Density-matrix bounds for ClNS as the N–S bond stretches, (8e, 7o)

The model geometry is Cs, with these bond lengths in Å: N–S 1.55; N–Cl 1.79. Angle: Cl–N–S 117°. From there N–S is set to r = 1.3, 1.55, 1.9, 2.2 and 2.6 Å, the pieces moving rigidly. At each point H is the Coulomb Hamiltonian of 8 electrons in the 7 natural orbitals of a ¹A′ CASSCF/cc-pVDZ solution, with 16 inner orbitals (13 a′, 3 a″) kept full. This finite model is defined by its integrals in double precision, and its lower bounds say nothing about the continuum.

Orbitals at 1.55 Å (Cs labels; main atomic weights):
1 (a′): nonbonding; N 2s 52%, S 3p 37%
2 (a′): σ(N–S); N 2p 56%, S 3p 38%
3 (a′): σ(N–Cl); N 2p 50%, Cl 3p 49%
4 (a″): π(N–S); S 3p 50%, N 2p 49%
5 (a″): π*(N–S); N 2p 49%, S 3p 48%
6 (a′): σ*(N–Cl); N 2p 42%, Cl 3p 42%
7 (a′): σ*(N–S); S 3p 45%, N 2p 28%

E(r) is H's lowest singlet eigenvalue, in millihartree (mEh) from −911.364 hartree. The correlation energy will mean its depth below the restricted Hartree–Fock solution of H that is reached from Φ, the closed-shell determinant of these orbitals with most weight in that state. How do the lower bounds hold up along this path, and do MP2 or coupled cluster fall below them?

Energy bounds are rounded outwards (lower ones down, upper ones up), and MP2, CCSD and CCSD(T) energies towards E. The bounds' gaps, and the percentages that follow, come from the printed numbers.

⟨H⟩ is linear in the one- and two-electron density matrices (the moments), so its minimum under conditions that every state obeys is a lower bound, here certified in interval arithmetic. The minimizing moments are called the optimum. With annihilators a, occupations n = a†a and their total N, ⟨B†B⟩ ≥ 0 for any linear combination B of monomials aa (D), a†a† (Q) or a†a (G). For aaa (T1) or a†aa (T2), the three-electron terms cancel in ⟨B†B + BB†⟩ ≥ 0. The moments are spin-invariant, and obey the sum rules ⟨X(N − 8)⟩ = ⟨XS_z⟩ = 0 for X = 1 or a†a.

Full CI gives the trial state Ψ (¹A′), which is numerically exact, so the gaps below are the lower bounds' own slack.
r | natural occupations | weight of Φ | correlation energy | E ≤
1.3 Å | 1.98 1.98 1.95 1.95 0.07 0.05 0.02 | 0.93 | 98.5 | −12.711
1.55 Å | 1.99 1.97 1.95 1.90 0.10 0.06 0.03 | 0.91 | 122 | −122.797
1.9 Å | 1.99 1.94 1.92 1.76 0.24 0.08 0.06 | 0.82 | 171 | −93.649
2.2 Å | 1.99 1.94 1.80 1.53 0.48 0.20 0.07 | 0.67 | 202 | −54.12
2.6 Å | 1.99 1.93 1.49 1.19 0.81 0.51 0.07 | 0.41 | 208 | −31.719

Lower bounds, with each gap as a share of the correlation energy:
r | DQ | DQG | DQG+T1 | DQG+T1+T2
1.3 Å | −414 (407%) | −19.05 (6.4%) | −15.82 (3.2%) | −13.023 (0.32%)
1.55 Å | −622 (409%) | −133.44 (8.7%) | −128.00 (4.3%) | −123.428 (0.52%)
1.9 Å | −792 (408%) | −110.21 (9.7%) | −103.03 (5.5%) | −95.203 (0.91%)
2.2 Å | −895 (416%) | −71.29 (8.5%) | −63.76 (4.8%) | −56.25 (1.1%)
2.6 Å | −991 (461%) | −43.95 (5.9%) | −37.21 (2.6%) | −32.800 (0.52%)
mean seconds | 0.09 | 0.2 | 0.3 | 2.2

Next is the DQG optimum, uncertified. An eigenvalue is the least value of a condition's mean square over B with coefficients of norm 1 (– if above −10⁻⁵).
r | DQG gap | largest difference from Ψ's occupations | T1 eigenvalue | T2 eigenvalue | gap closed by T1
1.3 Å | 6.339 | 0.015 | −0.0069 | −0.0096 | 51%
1.55 Å | 10.643 | 0.024 | −0.0081 | −0.013 | 51%
1.9 Å | 16.561 | 0.033 | −0.015 | −0.026 | 43%
2.2 Å | 17.17 | 0.063 | −0.026 | −0.047 | 44%
2.6 Å | 12.231 | 0.039 | −0.046 | −0.073 | 55%

At 1.55 Å, Ψ has the leading weights |2222000⟩ 0.907, |2220200⟩ 0.035, |2202020⟩ 0.021 (digits are occupations of that point's natural orbitals, in order). The DQG optimum violates T2, for example on orbitals 3 [σ(N–Cl)], 4 [π(N–S)], 5 [π*(N–S)] and 6 [σ*(N–Cl)]. Take B₁ = a†₅↓a₆↑a₄↑ and B₂ = a†₆↓a₆↑a₃↑ (braces are anticommutators).
rounded mean of | Ψ | DQG
{B₁†, B₁} = n₄↑(1−n₅↓)n₆↑ + (1−n₄↑)n₅↓(1−n₆↑) = n₅↓ − n₄↑n₅↓ + n₄↑n₆↑ − n₅↓n₆↑ | 0.0611 | 0.0647
{B₂†, B₂} = n₃↑n₆↑(1−n₆↓) + (1−n₃↑)(1−n₆↑)n₆↓ | 0.0028 | 0.0001
{B₁†, B₂} = −[n₆↑ + (1−n₆↑)]a†₄↑a†₆↓a₅↓a₃↑ = −a†₄↑a†₆↓a₅↓a₃↑ | 0.0067 | 0.0137
In the last column the cross term's size exceeds the Cauchy–Schwarz limit √(0.0647×0.0001) = 0.0025. For B = B₁ − 3B₂, ⟨B†B + BB†⟩ = 0.0647 + 9×0.0001 − 6×0.0137 = −0.0166, against 0.0461 in Ψ. Alone, this 2×2 block gives E ≥ −133.23, closing 2.0% of the gap.

That optimum also violates T1, for example on orbitals 1 [nonbonding], 3 [σ(N–Cl)] and 6 [σ*(N–Cl)]. Take B₁ = a₆↑a₁↓a₁↑ and B₂ = a₆↑a₃↓a₃↑.
rounded mean of | Ψ | DQG
{B₁†, B₁} = n₁↑n₁↓n₆↑ + (1−n₁↑)(1−n₁↓)(1−n₆↑) = 1 − n₁↑ − n₁↓ − n₆↑ + n₁↑n₁↓ + n₁↑n₆↑ + n₁↓n₆↑ | 0.0295 | 0.0292
{B₂†, B₂} = n₃↑n₃↓n₆↑ + (1−n₃↑)(1−n₃↓)(1−n₆↑) | 0.0028 | 0.0006
{B₁†, B₂} = [n₆↑ + (1−n₆↑)]a†₁↑a†₁↓a₃↓a₃↑ = a†₁↑a†₁↓a₃↓a₃↑ | 0.0052 | 0.0079
In the last column the cross term's size exceeds the Cauchy–Schwarz limit √(0.0292×0.0006) = 0.0042. For B = B₁ − 3B₂, ⟨B†B + BB†⟩ = 0.0292 + 9×0.0006 − 6×0.0079 = −0.0128, against 0.0235 in Ψ. Alone, this 2×2 block gives E ≥ −133.38, closing 0.6% of the gap.

At 2.2 Å, where the DQG gap is largest in mEh, Ψ has the leading weights |2222000⟩ 0.668, |2220200⟩ 0.173, |2211110⟩ 0.049. The DQG optimum violates T2, for example on orbitals 3 [σ(N–S)], 4 [π(N–S)], 5 [π*(N–S)] and 6 [σ*(N–S)]. Take B₁ = a†₃↓a₆↓a₄↑ and B₂ = a†₄↓a₅↓a₄↑.
rounded mean of | Ψ | DQG
{B₁†, B₁} = (1−n₃↓)n₄↑n₆↓ + n₃↓(1−n₄↑)(1−n₆↓) = n₃↓ − n₃↓n₄↑ − n₃↓n₆↓ + n₄↑n₆↓ | 0.225 | 0.221
{B₂†, B₂} = n₄↑(1−n₄↓)n₅↓ + (1−n₄↑)n₄↓(1−n₅↓) | 0.030 | 0.024
{B₁†, B₂} = −[n₄↑ + (1−n₄↑)]a†₄↓a†₆↓a₅↓a₃↓ = −a†₄↓a†₆↓a₅↓a₃↓ | −0.073 | −0.092
In the last column the cross term's size exceeds the Cauchy–Schwarz limit √(0.221×0.024) = 0.073. For B = B₁ + 2B₂, ⟨B†B + BB†⟩ = 0.221 + 4×0.024 − 4×0.092 = −0.051, against 0.053 in Ψ. Alone, this 2×2 block gives E ≥ −70.88, closing 2.4% of the gap.

That optimum also violates T1, for example on orbitals 3 [σ(N–S)], 4 [π(N–S)], 5 [π*(N–S)] and 6 [σ*(N–S)]. Take B₁ = a₅↓a₅↑a₃↑ and B₂ = a₆↑a₅↓a₄↑.
rounded mean of | Ψ | DQG
{B₁†, B₁} = n₃↑n₅↑n₅↓ + (1−n₃↑)(1−n₅↑)(1−n₅↓) = 1 − n₃↑ − n₅↑ − n₅↓ + n₃↑n₅↑ + n₃↑n₅↓ + n₅↑n₅↓ | 0.224 | 0.229
{B₂†, B₂} = n₄↑n₅↓n₆↑ + (1−n₄↑)(1−n₅↓)(1−n₆↑) | 0.028 | 0.027
{B₁†, B₂} = −[n₅↓ + (1−n₅↓)]a†₃↑a†₅↑a₆↑a₄↑ = −a†₃↑a†₅↑a₆↑a₄↑ | −0.073 | −0.092
In the last column the cross term's size exceeds the Cauchy–Schwarz limit √(0.229×0.027) = 0.079. For B = B₁ + 2B₂, ⟨B†B + BB†⟩ = 0.229 + 4×0.027 − 4×0.092 = −0.031, against 0.044 in Ψ. Alone, this 2×2 block gives E ≥ −70.98, closing 1.8% of the gap.

At 2.6 Å, Ψ has the leading weights |2222000⟩ 0.407, |2220200⟩ 0.239, |2211110⟩ 0.135. The DQG optimum violates T1, for example on orbitals 3 [σ(N–S)], 4 [π(N–S)], 5 [π*(N–S)] and 6 [σ*(N–S)]. Take B₁ = a₆↓a₆↑a₄↑ and B₂ = a₆↑a₅↓a₃↑.
rounded mean of | Ψ | DQG
{B₁†, B₁} = n₄↑n₆↑n₆↓ + (1−n₄↑)(1−n₆↑)(1−n₆↓) = 1 − n₄↑ − n₆↑ − n₆↓ + n₄↑n₆↑ + n₄↑n₆↓ + n₆↑n₆↓ | 0.349 | 0.422
{B₂†, B₂} = n₃↑n₅↓n₆↑ + (1−n₃↑)(1−n₅↓)(1−n₆↑) | 0.094 | 0.021
{B₁†, B₂} = −[n₆↑ + (1−n₆↑)]a†₄↑a†₆↓a₅↓a₃↑ = −a†₄↑a†₆↓a₅↓a₃↑ | 0.176 | 0.146
In the last column the cross term's size exceeds the Cauchy–Schwarz limit √(0.422×0.021) = 0.094. For B = B₁ − 3B₂, ⟨B†B + BB†⟩ = 0.422 + 9×0.021 − 6×0.146 = −0.265, against 0.139 in Ψ. Alone, this 2×2 block, the better of two tried, gives E ≥ −43.51, closing 3.6% of the gap.

MP2, CCSD (iterated from the CISD amplitudes) and CCSD(T) are floating-point values for the same H, on the restricted Hartree–Fock solution that Φ relaxes to. A value below a lower bound is marked with the first rung that shows it. A – means that the method was not run, the reference being too poor, or did not converge. Unmarked values lie above E.
r | HOMO–LUMO gap (hartree) | MP2 | CCSD | CCSD(T)
1.3 Å | 0.53 | 1.2 | −11.10 | −12.12
1.55 Å | 0.54 | −107.9 | −121.17 | −121.70
1.9 Å | 0.40 | −72.8 | −87.9 | −91.3
2.2 Å | 0.35 | 71.4 | −38.4 | −95.9 < DQG
2.6 Å | 0.37 | 143.3 | – | –
CCSD(T) is below this H's exact energy at 2.2 Å, by at least −56.25 − (−95.9) = 39.65 mEh (20% of the correlation energy).

One point's lower bound and another's upper bound enclose E(2.6 Å) − E(1.55 Å), which the trial energies put at 91.078.
conditions | at least | at most | width over that
DQG | −43.95 − (−122.797) = 78.847 | −31.719 − (−133.44) = 101.721 | 25%
DQG+T1 | −37.21 − (−122.797) = 85.587 | −31.719 − (−128.00) = 96.281 | 12%
DQG+T1+T2 | −32.800 − (−122.797) = 89.997 | −31.719 − (−123.428) = 91.709 | 1.9%
DQG proves that 1.55 Å is the lowest of these points in this orbital space, whereas DQ cannot rule out 1.3 Å, 1.9 Å, 2.2 Å or 2.6 Å.